A Delsarte–Yudin test of the axes through a Reed–Solomon code of length 6 and dimension 2 over GF(5) as a ground state of 1/r⁶ on ℝP²³

N = 25 undirected axes in ℝ²⁴ act as classical particles. Two at an angle θ have the distance r = sin θ. The energy E sums 1/r⁶ over all 300 pairs, and E₀ is its minimum. The candidate is the axes through the values of all polynomials of degree below 2 over GF(5) at 5 fixed points, followed by the coefficient of degree 1, with each symbol replaced by a vertex of a regular simplex in ℝ⁴ centred at 0 and the whole vector normalized.

Bounds are rounded outwards (lower ones down, upper ones up).

Words that differ in w places have the inner product 1 − (5/24)w. Any 2 symbols determine a word, so inclusion–exclusion counts its partners as 24 at w = 5. For axes these inner products are squared.

With t = cos²θ, a pair has f(t) = 1/(1 − t)³. The zonal polynomials of ℝP²³ are P₁ = (24t − 1)/23, P₂ = (728t² − 156t + 3)/575, P₃ = (1792t³ − 840t² + 84t − 1)/1035, … Decimals are calculated from unrounded values, and then rounded.
t | partners n | f | P₁ | P₂ | P₃
1/576 | 24 | 1.0052265 | −1/24 | 197/41472 | −5561/6718464
So E/N = ½ Σ n f = 12.062718. The candidate's structure factors S_k = 1 + Σ n P_k are S₁ = 0, S₂ = 1925/1728, S₃ = 274375/279936, so it's a 1-design. Any configuration's S_k are sums of squares, and for h = Σ c_k P_k,
2E/N = 25c₀ − h(1) + Σ n (f − h) + Σ_(k≥1) c_k S_k.
A bound needs h ≤ f and c₁, c₂, … ≥ 0.

Equality needs h to touch f at the candidate's value of t, tangentially. That takes degree 1, which the design's strength covers. At t = 1/576, f = 1.0052265 and f′ = 3.0209241, so the tangent is h = 1.1258536 + 2.8950522 P₁. The slack f − h = (331776/109312890625)(t − 1/576)²(1988353 − 2653056t + 995328t²)/(1 − t)³ is nonnegative on [0, 1).

Hence E₀/N ≥ (25c₀ − h(1))/2 ≈ (25 × 1.1258536 − 4.020906)/2. Both slack sums vanish exactly on the candidate, so it is a ground state, and 12.06271 ≤ E₀/N ≤ 12.06272. Newton's products have no negative coefficient on P₁, P₂, …, so the proof works for every f with nonnegative derivatives: the candidate is universally optimal in Cohn and Kumar's sense.